Testing the harmonic approximation for a sextic potential in two dimensions

(a) A particle in two dimensions has H = −∇² + V with V = r⁶/2 − r⁴ + r² (ħ²/2m = 1). E₀ is its lowest energy with angular momentum ℓ = 1. Let C be the estimate of E₀ from the harmonic approximation at the minimum of V. Prove or refute the claim E₀ ≥ C.
(b) As in (a), with ℓ = 2.
(c) As in (a), with ℓ = 3.

Bounds are rounded outwards (lower ones down, upper ones up). Gaps and percentages come from the rounded numbers as printed.

(a) Writing ψ = re^(iθ)f(r) makes f a radial function in 4 dimensions, with ∇²f = f″ + 3f′/r and weight r³.

V is least at r = 0, where V ≈ r², a 4-dimensional oscillator. So C = 4.

For real W(r), integrating ‖f′ + Wf‖² by parts gives H = A†A + U, with A = d/dr + W and U = V + div W − W², where div W = W′ + 3W/r (it is enough to treat f that vanish near r = 0). As A†A ≥ 0, E₀ ≥ inf U, and a number lies under U if the difference can be written with no negative term. With W = br³ + a, U = (1/2 − b²)r⁶ − r⁴ − 2abr³ + (6b + 1)r² − a² + 3a/r, and inf U is largest near a = 0.860 and b = 0.578. For W = 11r³/20 + 9/10,
  div W = 33r²/10 + 27/(10r) and W² = 121r⁶/400 + 99r³/100 + 81/100
  U = 79r⁶/400 − r⁴ − 99r³/100 + 43r²/10 − 81/100 + 27/(10r)
  r(U − 35/8) = 79r⁷/400 − r⁵ − 99r⁴/100 + 43r³/10 − 1037r/200 + 27/10 = (r − 1)²[r(r − 3/2)²(79r²/400 + 79r/80 + 3377/1600) + (191/100)(r − 7/6)² + 293r/19200 + 1/192] + (121/576)(r − 37/55)² ≥ 0
so E₀ ≥ 35/8 = 4.375. That exceeds C, so the claim is true here.

Upper bound. The mean energy of any trial state is at least E₀. The state f = e^(−ar²/2) has ⟨rⁿ⁺²⟩/⟨rⁿ⟩ = (n + 4)/(2a), and kinetic energy 2a. So ⟨H⟩ = 2a + 12/a³ − 6/a² + 2/a, which has a minimum near a = 1.80, and a = 2 gives E₀ ≤ 4 + 3/2 − 3/2 + 1 = 5.

A more flexible state does better. Take f = (1 + r²)φ with φ = e^(−5r²/4), so that f′/φ = −5r³/2 − r/2. Averaging over the normalized φ², ⟨rⁿ⁺²⟩/⟨rⁿ⟩ = (n + 4)/5, so ⟨r²⟩ = 4/5, ⟨r⁴⟩ = 24/25, ⟨r⁶⟩ = 192/125 and ⟨r¹⁰⟩ = 4608/625. Then
  norm = ⟨r⁴ + 2r² + 1⟩ = 24/25 + 8/5 + 1 = 89/25
  kinetic = ⟨25r⁶/4 + 5r⁴/2 + r²/4⟩ = 48/5 + 12/5 + 1/5 = 61/5
  potential = ⟨r¹⁰/2 − r⁶/2 + r⁴ + r²⟩ = 2304/625 − 96/125 + 24/25 + 4/5 = 2924/625
and E₀ ≤ (61/5 + 2924/625)/(89/25) = 10549/2225 < 4.742.

So 4.375 ≤ E₀ ≤ 4.742, a gap of 7.8% of the height above the bottom of the well. Numerically (uncertified) E₀ ≈ 4.6880. On the same scale the lower bound misses it by 6.7%, and the upper bounds 5.000 and 4.742 by 6.7% and 1.2%. C = 4 lies below the numerical E₀ by 15% of that scale.

(b) Writing ψ = r²e^(2iθ)f(r) makes f a radial function in 6 dimensions, with ∇²f = f″ + 5f′/r and weight r⁵.

V is least at r = 0, where V ≈ r², a 6-dimensional oscillator. So C = 6.

For real W(r), integrating ‖f′ + Wf‖² by parts gives H = A†A + U, with A = d/dr + W and U = V + div W − W², where div W = W′ + 5W/r (it is enough to treat f that vanish near r = 0). With W = ar, U = r⁶/2 − r⁴ + (1 − a²)r² + 6a, and inf U is largest near a = 1.60. For W = 3r/2,
  div W = 9 and W² = 9r²/4
  U = r⁶/2 − r⁴ − 5r²/4 + 9
  U − 32/5 = r⁶/2 − r⁴ − 5r²/4 + 13/5 = (r² − 9/5)²(r²/2 + 4/5) + r²/100 + 1/125 ≥ 0
so E₀ ≥ 32/5 = 6.4. That exceeds C, so the claim is true here.

Upper bound. The state f = e^(−ar²/2) has ⟨rⁿ⁺²⟩/⟨rⁿ⟩ = (n + 6)/(2a), and kinetic energy 3a. So ⟨H⟩ = 3a + 30/a³ − 12/a² + 3/a, which has a minimum near a = 2.05, and a = 2 gives E₀ ≤ 6 + 15/4 − 3 + 3/2 = 33/4 = 8.25.

A more flexible state does better. Take f = (1 + 3r²)φ with φ = e^(−3r²/2), so that f′/φ = 3r − 9r³. Averaging over the normalized φ², ⟨rⁿ⁺²⟩/⟨rⁿ⟩ = (n + 6)/6, so ⟨r²⟩ = 1, ⟨r⁴⟩ = 4/3, ⟨r⁶⟩ = 20/9, ⟨r⁸⟩ = 40/9 and ⟨r¹⁰⟩ = 280/27. Then
  norm = ⟨9r⁴ + 6r² + 1⟩ = 12 + 6 + 1 = 19
  kinetic = ⟨81r⁶ − 54r⁴ + 9r²⟩ = 180 − 72 + 9 = 117
  potential = ⟨9r¹⁰/2 − 6r⁸ + 7r⁶/2 + 5r⁴ + r²⟩ = 140/3 − 80/3 + 70/9 + 20/3 + 1 = 319/9
and E₀ ≤ (117 + 319/9)/19 = 1372/171 < 8.03.

So 6.40 ≤ E₀ ≤ 8.03, a gap of 21% of the height above the bottom of the well. Numerically (uncertified) E₀ ≈ 7.923. On the same scale the lower bound misses it by 19%, and the upper bounds 8.25 and 8.03 by 4.1% and 1.4%. C = 6 lies below the numerical E₀ by 24% of that scale.

(c) Writing ψ = r³e^(3iθ)f(r) makes f a radial function in 8 dimensions, with ∇²f = f″ + 7f′/r and weight r⁷.

V is least at r = 0, where V ≈ r², an 8-dimensional oscillator. So C = 8.

For real W(r), integrating ‖f′ + Wf‖² by parts gives H = A†A + U, with A = d/dr + W and U = V + div W − W², where div W = W′ + 7W/r (it is enough to treat f that vanish near r = 0). With W = ar, U = r⁶/2 − r⁴ + (1 − a²)r² + 8a, and inf U is largest near a = 1.88. For W = 2r,
  div W = 16 and W² = 4r²
  U = r⁶/2 − r⁴ − 3r² + 16
  U − 39/4 = r⁶/2 − r⁴ − 3r² + 25/4 = (1/2)r²(r² − 2)² + (r² − 5/2)² ≥ 0
so E₀ ≥ 39/4 = 9.75. That exceeds C, so the claim is true here.

Upper bound. The state f = e^(−ar²/2) has ⟨rⁿ⁺²⟩/⟨rⁿ⟩ = (n + 8)/(2a), and kinetic energy 4a. So ⟨H⟩ = 4a + 60/a³ − 20/a² + 4/a, which has a minimum near a = 2.29, and a = 5/2 gives E₀ ≤ 10 + 96/25 − 16/5 + 8/5 = 306/25 = 12.24.

A more flexible state does better. Take f = (1 + 2r²)φ with φ = e^(−3r²/2), so that f′/φ = r − 6r³. Averaging over the normalized φ², ⟨rⁿ⁺²⟩/⟨rⁿ⟩ = (n + 8)/6, so ⟨r²⟩ = 4/3, ⟨r⁴⟩ = 20/9, ⟨r⁶⟩ = 40/9, ⟨r⁸⟩ = 280/27 and ⟨r¹⁰⟩ = 2240/81. Then
  norm = ⟨4r⁴ + 4r² + 1⟩ = 80/9 + 16/3 + 1 = 137/9
  kinetic = ⟨36r⁶ − 12r⁴ + r²⟩ = 160 − 80/3 + 4/3 = 404/3
  potential = ⟨2r¹⁰ − 2r⁸ + r⁶/2 + 3r⁴ + r²⟩ = 4480/81 − 560/27 + 20/9 + 20/3 + 4/3 = 3628/81
and E₀ ≤ (404/3 + 3628/81)/(137/9) = 14536/1233 < 11.79.

So 9.75 ≤ E₀ ≤ 11.79, a gap of 17% of the height above the bottom of the well. Numerically (uncertified) E₀ ≈ 11.700. On the same scale the lower bound misses it by 17%, and the upper bounds 12.24 and 11.79 by 4.6% and 0.77%. C = 8 lies below the numerical E₀ by 32% of that scale.